Two qubits, and two modes with transverse and rotating-wave coupling

With Pauli matrices X, Y, Z and untruncated oscillators a and b, in units of a's quantum,
H = 0.5(Z₁ + Z₂) + a†a + 1.5b†b + (0.4X₁ + 0.2X₂)(a + a†) + [(0.6X₁ − 0.6iY₁)b† + h.c.].
Bound the ground energy E from below, by sums of squares and by constraints on the ground state's moments.

Bounds are rounded outwards (lower ones down, upper ones up). Gaps and percentages come from the printed numbers, unless stated otherwise.

H is real and commutes with Z₁Z₂(−1)^(a†a + b†b). A Ritz state with up to 8 quanta gives E ≤ −1.15647000, which is S ≈ 0.156 below the uncoupled level at −1.000. Dropping the squares A†A with A = 0.4X₁ + 0.2X₂ + a and 1.5A†A with A = 0.4X₁ − 0.4iY₁ + b leaves −0.68 + 0.02Z₁ + 0.5Z₂ − 0.16X₁X₂, so E ≥ −1.2241, a gap of 0.43 S.

Any other squares A†A may be dropped too, if what remains acts on the qubits alone. Letting A combine a, a†, b, b† and qubit operators of the same symmetry gives −1.1881, closing 53% of that gap. Further terms in A, the best pair first, with the runners-up in brackets:
Z₁b and Z₁b†: −1.1584, 97% closed (in their place, the pair with Z₁a would reach about −1.1587 and that with Z₁Z₂b −1.1606).
Z₁Z₂a and Z₁Z₂a†: −1.1577, 98% closed (in their place, the pair with Z₁a would reach about −1.1578 and that with Y₁Y₂a −1.1579).

Allowing every A that is linear in the oscillators is the same as minimizing ⟨H⟩ over moments of degree 2 with all ⟨A†A⟩ ≥ 0, and gives −1.15726. An eigenstate also has ⟨[H, O]⟩ = 0, which that optimum violates. Of the most violated cases, these four gain most, with shares from unrounded bounds:
[H, X₁Z₂b] = −0.6Z₂ − 0.6Z₁Z₂ − 1.5X₁Z₂b + iY₁Z₂b − 0.4i(X₁Y₂ab + X₁Y₂a†b) + 1.2(Z₁Z₂b² − Z₁Z₂b†b) has the mean −0.0043. Imposed alone, it closes under 1% of what is left.
[H, iY₁b] = −0.6 − 0.6Z₁ + X₁b − 1.5iY₁b − 0.8(Z₁ab + Z₁a†b) − 1.2(Z₁b² + Z₁b†b) has the mean 0.0049. Imposed alone, it closes under 1% of what is left.
[H, iY₂b] = −0.6iX₁Y₂ − 0.6Y₁Y₂ + X₂b − 1.5iY₂b − 0.4(Z₂ab + Z₂a†b) has the mean 0.0028. Imposed alone, it closes under 1% of what is left.
[H, X₁b] = −0.6 − 0.6Z₁ − 1.5X₁b + iY₁b + 1.2(Z₁b² − Z₁b†b) has the mean 0.0024. Imposed alone, it closes under 1% of what is left.
A ground state has ⟨O†[H, O]⟩ ≥ 0 as well, since O cannot lower its energy. The cases that limit the fourth moments are
O = a²: ⟨0.8X₁a†²a + 0.4X₂a†²a + 2a†²a²⟩ ≤ 0.
O = ab: ⟨0.6X₁a†b†a − 0.6iY₁a†b†a + 0.4X₁a†b†b + 0.2X₂a†b†b + 2.5a†b†ab⟩ ≤ 0.
O = b²: ⟨1.2X₁b†²b − 1.2iY₁b†²b + 3b†²b²⟩ ≤ 0.

In the table O runs over the products whose commutator fits the degree, and ⟨Oᵢ†[H, Oⱼ]⟩ is a positive matrix.
constraints | moments | lower bound | gap/S | time
degree 2: squares | 65 | −1.15726 | 0.0051 | 20 ms
and [H, O] | 65 | −1.15698 | 0.0033 | 20 ms
and O†[H, O] | 65 | −1.15698 | 0.0033 | 50 ms
degree 4: squares alone | 291 | −1.15726 | 0.0051 | 0.3 s
and O†[H, O] for O = a², ab, b² | 291 | −1.1564734 | 2.2e-5 | 0.2 s
and [H, O] | 291 | −1.1564712 | 7.7e-6 | 0.3 s
and O†[H, O] | 291 | −1.15647001* | 6.4e-8 | 1 s
*Proved, but the solver was too inaccurate to tell whether these constraints give more.
Squares of degree 4 alone gain nothing, as their quartic terms cannot cancel. The solver's residuals are bounded with the ground state's ‖aᵏψ‖ ≤ 0.6ᵏ and ‖bᵏψ‖ ≤ 0.8ᵏ, which follow from taking those powers for O. Maximizing ⟨H⟩ under the last row's constraints gives E ≤ −1.1564698 with no trial state.

With ⟨H⟩ held below the Ritz bound, the sixth row encloses these moments of the equal mixture of ground states:
moment | first row's optimum (uncertified) | proved
⟨Z₁⟩ | −0.796 | [−0.8012, −0.8009]
⟨Z₂⟩ | −0.943 | [−0.9435, −0.9433]
⟨X₁a⟩ | −0.360 | [−0.3565, −0.3564]
⟨X₂a⟩ | −0.203 | [−0.2013, −0.2012]
⟨X₁b⟩ | −0.093 | [−0.0907, −0.0906]
⟨iY₁b⟩ | −0.016 | [−0.0129, −0.0127]
⟨a²⟩ | 0.185 | [0.1828, 0.1829]
⟨a†a⟩ | 0.165 | [0.1616, 0.1618]
⟨b†b⟩ | 0.032 | [0.0292, 0.0293]